22 free fermions in a polyomino of 16 squares

· · A B ·
C D E F G
H I J K ·
L M N · ·
· O P · ·

A to P are unit squares. Spinless fermions fill the lowest 22 levels λₙ of the continuum −∇² in their union, which has hard walls. Bound each level and the total energy. Is Weyl's two-term formula a bound?

Bounds are rounded outwards (lower ones down, upper ones up). Gaps and percentages come from the printed numbers.

With area 16, the Li–Yau bound on the sum is 2π×22²/16 ≥ 190.0. Cutting the region into rectangles, and freeing each side that isn't entirely wall, lowers every level. A rectangle's levels are π² times the sum of (half-waves/length)² along x and y:

piece | size | hard on | levels/π²
ABEFJK | 2×3 | top | 0 + (1/6)² = 1/36; 0 + (1/2)² = 1/4; (1/2)² + (1/6)² = 5/18; (1/2)² + (1/2)² = 1/2; 0 + (5/6)² = 25/36; (1/2)² + (5/6)² = 17/18; 1 + (1/6)² = 37/36; 1 + (1/2)² = 5/4; 0 + (7/6)² = 49/36; (1/2)² + (7/6)² = 29/18; too high: 1 + (5/6)² = 61/36
CDHI | 2×2 | left, top | (1/4)² + (1/4)² = 1/8; (1/4)² + (3/4)² = 5/8; (3/4)² + (1/4)² = 5/8; (3/4)² + (3/4)² = 9/8; (1/4)² + (5/4)² = 13/8; (5/4)² + (1/4)² = 13/8; too high: (3/4)² + (5/4)² = 17/8
G | 1×1 | right, bottom, top | (1/2)² + 1 = 5/4; too high: (3/2)² + 1 = 13/4
L | 1×1 | left, bottom | (1/2)² + (1/2)² = 1/2; too high: (1/2)² + (3/2)² = 5/2
MNOP | 2×2 | right, bottom | (1/4)² + (1/4)² = 1/8; (1/4)² + (3/4)² = 5/8; (3/4)² + (1/4)² = 5/8; (3/4)² + (3/4)² = 9/8; (1/4)² + (5/4)² = 13/8; (5/4)² + (1/4)² = 13/8; too high: (3/4)² + (5/4)² = 17/8

Hard partitions raise every level:

piece | size | levels/π²
AB, OP | 2×1 | (1/2)² + 1 = 5/4; 1 + 1 = 2; too high: (3/2)² + 1 = 13/4
CDEHIJLMN | 3×3 | (1/3)² + (1/3)² = 2/9; (1/3)² + (2/3)² = 5/9; (2/3)² + (1/3)² = 5/9; (2/3)² + (2/3)² = 8/9; (1/3)² + 1 = 10/9; 1 + (1/3)² = 10/9; (2/3)² + 1 = 13/9; 1 + (2/3)² = 13/9; (1/3)² + (4/3)² = 17/9; (4/3)² + (1/3)² = 17/9; 1 + 1 = 2; (2/3)² + (4/3)² = 20/9; (4/3)² + (2/3)² = 20/9; 1 + (4/3)² = 25/9; (4/3)² + 1 = 25/9; too high: (1/3)² + (5/3)² = 26/9
FK | 1×2 | 1 + (1/2)² = 5/4; 1 + 1 = 2; too high: 1 + (3/2)² = 13/4
G | 1×1 | 1 + 1 = 2; too high: 1 + 2² = 5

Crouzeix–Raviart levels μₙ on triangles of diameter at most h give 1/λₙ ≤ 1/μₙ + (0.1893h)² (Liu). This proves λ₂₇ ≥ 26.7, which lets the Lehmann–Goerisch method turn 26 piecewise polynomial Ritz functions into lower bounds. Level by level, there are four lower bounds and two upper ones:

n | ≥ cut | ≥ enclosing 5×5 box | ≥ Liu | ≥ Lehmann | ≤ Ritz | ≤ partitioned
1 | 0.27 | 0.78 | 1.62 | 1.63487 | 1.63488 | 2.20
2 | 1.23 | 1.97 | 2.97 | 3.00468 | 3.00470 | 5.49
3 | 1.23 | 1.97 | 4.13 | 4.15957 | 4.15958 | 5.49
4 | 2.46 | 3.15 | 5.32 | 5.36691 | 5.36693 | 8.78
5 | 2.74 | 3.94 | 6.48 | 6.54186 | 6.54188 | 10.97
6 | 4.93 | 3.94 | 7.31 | 7.38152 | 7.38155 | 10.97
7 | 4.93 | 5.13 | 8.19 | 8.29588 | 8.29592 | 12.34
8 | 6.16 | 5.13 | 9.53 | 9.66022 | 9.66027 | 12.34
9 | 6.16 | 6.71 | 10.75 | 10.86617 | 10.86621 | 12.34
10 | 6.16 | 6.71 | 11.46 | 11.60205 | 11.60210 | 14.26
11 | 6.16 | 7.10 | 12.04 | 12.20769 | 12.20774 | 14.26
12 | 6.85 | 7.89 | 12.76 | 12.92934 | 12.92941 | 18.65
13 | 9.32 | 7.89 | 14.09 | 14.32905 | 14.32914 | 18.65
14 | 10.14 | 9.86 | 14.91 | 15.12504 | 15.12514 | 19.74
15 | 11.10 | 9.86 | 15.68 | 15.92752 | 15.92765 | 19.74
16 | 11.10 | 10.26 | 16.93 | 17.21195 | 17.21221 | 19.74
17 | 12.33 | 10.26 | 16.99 | 17.25122 | 17.25156 | 19.74
18 | 12.33 | 11.44 | 18.93 | 19.28845 | 19.28910 | 19.74
19 | 13.43 | 11.44 | 19.35 | 19.73919 | 19.73922 | 21.94
20 | 15.90 | 12.63 | 20.08 | 20.43948 | 20.44022 | 21.94
21 | 16.03 | 13.42 | 20.69 | 21.07729 | 21.07873 | 27.42
22 | 16.03 | 13.42 | 22.13 | 22.61721 | 22.61941 | 27.42

Below, bracketing sums the cut and partitioned columns, and the finer Liu row and the last row sum theirs. The other rows are separate runs. Rows with a polynomial degree use Lehmann–Goerisch and Ritz, on meshes that are plain or graded towards the re-entrant corners. Liu's totals are compared with the last upper bound.

method | size | total ≥ | total ≤ | gap/upper | time
bracketing | 5 and 5 pieces | 176 | 345 | 49% | –
Liu, h = 0.50 | 364 edges | 224.2 | – | 19% | 50 ms
Liu, h = 0.13 | 6064 edges | 272.3 | – | 1.6% | 0.8 s
degree 2 | 109 functions | no bound, as Ritz value 26 is 30.33 | 302.0 | – | 9 ms
degree 3 | 259 functions | 261 | 279 | 6.5% | 30 ms
degree 3, graded | 769 functions | 269.4 | 277.5 | 2.9% | 80 ms
degree 5, graded | 3651 functions | 276.6571 | 276.6636 | 0.0023% | 0.3 s

With perimeter 20, Weyl's (16λ − 20√λ)/(4π) = n − 1/2 gives 2.28, 3.52, 4.66, 5.74, 6.79, 7.81, 8.82, 9.80, 10.8, 11.7, 12.7, 13.7, 14.6, 15.5, 16.5, 17.4, 18.3, 19.2, 20.1, 21.1, 22.0, 22.9. It is over 0.6% too high for n = 1, 2, 3, 4, 5, 6, 7, 8, 10, 11, 12, 13, 14, 15, 16, 17, 19, 20, 21 and 22 and over 0.6% too low for n = 9, so it bounds the levels from neither side. Its total is 286.